Local energies for the spin-1/2 XXZ model on an open chain of five sites

The bonds ⟨ij⟩ are 1–2, 2–3, 3–4, 4–5. H = Σ J [SᵢˣSⱼˣ + SᵢʸSⱼʸ + Δ SᵢᶻSⱼᶻ], in the sector whose total Sᶻ is N below its maximum. Enclose the lowest eigenvalue E₀ for
  (a) N = 2; J = 4; Δ = 2
  (b) N = 2; J = 4; Δ = −1/2
  (c) N = 2; J = 4; Δ = 1

Bounds are rounded outwards (lower ones down, upper ones up). Percentages come from the rounded numbers as printed.

(a) Turn sites 2 and 4 by π about z, which reverses the sign of the transverse terms (Marshall). No off-diagonal element is positive, so by Perron–Frobenius some ground state is nonnegative and has every symmetry. Up to the site permutation (1 5)(2 4), the amplitudes (with their weights) are ψ₁ on ↓↓↑↑↑ (2), ψ₂ on ↓↑↓↑↑ (2), ψ₃ on ↓↑↑↓↑ (2), ψ₄ on ↓↑↑↑↓ (1), ψ₅ on ↑↓↓↑↑ (2), ψ₆ on ↑↓↑↓↑ (1). The weight w counts the configurations that share an amplitude. H is symmetric for the squared norm Σ wψ², and ⟨H⟩ = Σ wψ(Hψ)/Σ wψ². On the amplitudes, H acts as
  (Hψ)₁ = 4ψ₁ − 2ψ₂
  (Hψ)₂ = −2ψ₁ − 4ψ₂ − 2ψ₃ − 2ψ₅
  (Hψ)₃ = −2ψ₂ − 4ψ₃ − 2ψ₄ − 2ψ₆
  (Hψ)₄ = −4ψ₃
  (Hψ)₅ = −2ψ₂ − 2ψ₆
  (Hψ)₆ = −4ψ₃ − 4ψ₅ − 8ψ₆
The row sums are 2, −10, −10, −4, −4, −16, so E₀ ≥ −16 (Gershgorin).

For any positive ψ, the lowest level is a weighted average of the entry-by-entry ratios Hψ/ψ, as the overlap of ψ with that nonnegative ground state shows. So the least ratio is a lower bound (Barta), while ⟨H⟩ is an upper bound. ψ = (1, 2, 3, 2, 2, 6) gives Hψ = (0, −20, −32, −12, −16, −68), with ratios of about 0, −10, −10.67, −6, −8, −11.33. The least gives E₀ ≥ −34/3 ≥ −11.3334, and ⟨H⟩ = (−80 − 192 − 24 − 64 − 408)/(2 + 8 + 18 + 4 + 8 + 36) = −192/19 ≤ −10.1052.

ψ = (1, 4, 7, 3, 4, 16) gives Hψ = (−4, −40, −74, −28, −40, −172), with ratios of about −4, −10, −10.57, −9.33, −10, −10.75. The least gives E₀ ≥ −43/4 = −10.75, and ⟨H⟩ = (−8 − 320 − 1036 − 84 − 320 − 2752)/(2 + 32 + 98 + 9 + 32 + 256) = −4520/429 ≤ −10.5361.

ψ = (3, 17, 34, 13, 19, 82) gives Hψ = (−22, −180, −360, −136, −198, −868), with ratios of about −7.33, −10.59, −10.59, −10.46, −10.42, −10.59. The least gives E₀ ≥ −180/17 ≥ −10.5883, and ⟨H⟩ = (−132 − 6120 − 24480 − 1768 − 7524 − 71176)/(18 + 578 + 2312 + 169 + 722 + 6724) ≤ −10.5673.

Hence −10.5883 ≤ E₀ ≤ −10.5673, a gap of 0.82% of the trial energy's depth below the best unsymmetrized configuration (at −8). Numerically (uncertified) E₀ ≈ −10.5688, so the lower bound has 93% of the slack.

(b) Now
  (Hψ)₁ = −ψ₁ − 2ψ₂
  (Hψ)₂ = −2ψ₁ + ψ₂ − 2ψ₃ − 2ψ₅
  (Hψ)₃ = −2ψ₂ + ψ₃ − 2ψ₄ − 2ψ₆
  (Hψ)₄ = −4ψ₃
  (Hψ)₅ = −2ψ₂ − 2ψ₆
  (Hψ)₆ = −4ψ₃ − 4ψ₅ + 2ψ₆
The row sums are −3, −5, −5, −4, −4, −6, so E₀ ≥ −6.

ψ = (1, 2, 3, 3, 2, 3) gives Hψ = (−5, −10, −13, −12, −10, −14), with ratios of about −5, −5, −4.33, −4, −5, −4.67. The least gives E₀ ≥ −5, and ⟨H⟩ = (−10 − 40 − 78 − 36 − 40 − 42)/(2 + 8 + 18 + 9 + 8 + 9) = −41/9 ≤ −4.5555.

ψ = (5, 9, 11, 10, 9, 12) gives Hψ = (−23, −41, −51, −44, −42, −56), with ratios of about −4.6, −4.56, −4.64, −4.4, −4.67, −4.67. The least gives E₀ ≥ −14/3 ≥ −4.6667, and ⟨H⟩ = (−230 − 738 − 1122 − 440 − 756 − 672)/(50 + 162 + 242 + 100 + 162 + 144) = −1979/430 ≤ −4.6023.

ψ = (29, 51, 62, 54, 52, 69) gives Hψ = (−131, −235, −286, −248, −240, −318), with ratios of about −4.52, −4.61, −4.61, −4.59, −4.62, −4.61. The least gives E₀ ≥ −60/13 ≥ −4.6154, and ⟨H⟩ = (−7598 − 23970 − 35464 − 13392 − 24960 − 21942)/(1682 + 5202 + 7688 + 2916 + 5408 + 4761) ≤ −4.6037.

Hence −4.6154 ≤ E₀ ≤ −4.6037, a gap of 0.32% of the trial energy's depth below the best unsymmetrized configuration (at −1). Numerically E₀ ≈ −4.6039, so the lower bound has 98% of the slack.

(c) Now
  (Hψ)₁ = 2ψ₁ − 2ψ₂
  (Hψ)₂ = −2ψ₁ − 2ψ₂ − 2ψ₃ − 2ψ₅
  (Hψ)₃ = −2ψ₂ − 2ψ₃ − 2ψ₄ − 2ψ₆
  (Hψ)₄ = −4ψ₃
  (Hψ)₅ = −2ψ₂ − 2ψ₆
  (Hψ)₆ = −4ψ₃ − 4ψ₅ − 4ψ₆
The row sums are 0, −8, −8, −4, −4, −12, so E₀ ≥ −12.

ψ = (1, 2, 3, 2, 2, 5) gives Hψ = (−2, −16, −24, −12, −14, −40), with ratios −2, −8, −8, −6, −7, −8. The least gives E₀ ≥ −8, and ⟨H⟩ = (−4 − 64 − 144 − 24 − 56 − 200)/(2 + 8 + 18 + 4 + 8 + 25) = −492/65 ≤ −7.5692.

ψ = (2, 7, 11, 6, 7, 19) gives Hψ = (−10, −54, −86, −44, −52, −148), with ratios of about −5, −7.71, −7.82, −7.33, −7.43, −7.79. The least gives E₀ ≥ −86/11 ≥ −7.8182, and ⟨H⟩ = (−40 − 756 − 1892 − 264 − 728 − 2812)/(8 + 98 + 242 + 36 + 98 + 361) = −2164/281 ≤ −7.7010.

ψ = (6, 29, 48, 25, 29, 83) gives Hψ = (−46, −224, −370, −192, −224, −640), with ratios of about −7.67, −7.72, −7.71, −7.68, −7.72, −7.71. The least gives E₀ ≥ −224/29 ≥ −7.7242, and ⟨H⟩ = (−552 − 12992 − 35520 − 4800 − 12992 − 53120)/(72 + 1682 + 4608 + 625 + 1682 + 6889) ≤ −7.7115.

Hence −7.7242 ≤ E₀ ≤ −7.7115, a gap of 0.34% of the trial energy's depth below the best unsymmetrized configuration (at −4). Numerically E₀ ≈ −7.71155, so the lower bound has over 99% of the slack.